8 repelling beads joined by 16 springs into a circulant graph

Classical beads a to h move in a plane. Each of the springs ab, ad, af, ah, bc, be, bg, cd, cf, ch, de, dg, ef, eh, fg, gh has the energy r²/2, and each of the 28 pairs of beads adds 1/r, r being their distance. Springs can cross. Enclose the lowest energy E₀.

Bounds are rounded outwards (lower ones down, upper ones up), the best c down, and energies in other dimensions up. Unless stated otherwise, gaps come from the printed bounds.

For any w > 0, 1/r ≥ m(w) − wr²/2 with m = (3/2)w^(1/3), and equality at w = 1/r³. Giving each pair a weight w leaves Σ m(w) plus a quadratic form in the positions, with the matrix Ω = L − L(w), where L is the springs' graph Laplacian and L(w) that of the weights. So Ω ⪰ 0 proves E₀ ≥ Σ m(w).

Equal weights. The degrees are 4, 4, 4, 4, 4, 4, 4, 4, and det(λ − L) = λ(λ − 4)⁶(λ − 8). Its lowest nonzero root, 4, must cover the eigenvalue 8w of L(w), so w = 0.5 and E₀ ≥ 33.33.

Paths. There are 16, 12 pairs at graph distances D = 1, 2. Try w = c/D³. By Cauchy–Schwarz a pair's r² is at most D times the sum of r² along a shortest path, so it loads each spring there by c/D², shared equally among such paths. The loads, divided by c, are
ab ad af ah bc be bg cd cf ch de dg ef eh fg gh: 1 + (3/2)/4 = 1.375
Loads up to 1 keep Ω ⪰ 0, so c ≈ 0.7273. The unrounded c gives m ≈ 1.3489, 0.6745 and E₀ ≥ 29.67. Testing Ω directly allows c = 0.8888, for 31.72.

Free weights. E is convex in the Gram matrix of the beads, so its minimum in 7 dimensions is easy to find, and its unrounded distances give the best w, here rounded down.
pairs | D | r | w | m | r in 2D
ab ad af ah bc be bg cd cf ch de dg ef eh fg gh | 1 | 1.182 | 0.606 | 1.2694 | 0.77–1.90
ac ae ag bd bf bh ce cg df dh eg fh | 2 | 1.364 | 0.393 | 1.0987 | 0.83–1.90
Ω has the diagonal 0.397, 0.397, 0.397, 0.397, 0.397, 0.397, 0.397, 0.397, and exact elimination finds only the positive pivots 0.397, 0.006, 0.005, 0.004, 0.004, 0.003, 0.003. So E₀ ≥ 33.49. Weights of 14 digits (<0.01 s) give 33.50, and with the best of 150 descents in 2D,
33.50 ≤ E₀ ≤ 37.15.

Relative to the upper bound, the gap is 10% with equal weights, 20% with paths, 15% with the best c and 9.8% with free weights. The relaxed optimum spans 6 dimensions (numerically), with Σx² = 0.931, 0.931, 0.931, 0.931, 0.931, 0.931 along its principal axes. The trial has Σx² = 3.22, 2.93. Of the gap, from unrounded values, 1.9% is the quadratic form Ω, and the tangents lose 98.1%, led by the rows of ab (65.5%) and ac (32.6%). The best energies found in 1D (47.29) and in 3D (34.71) obey the same bound.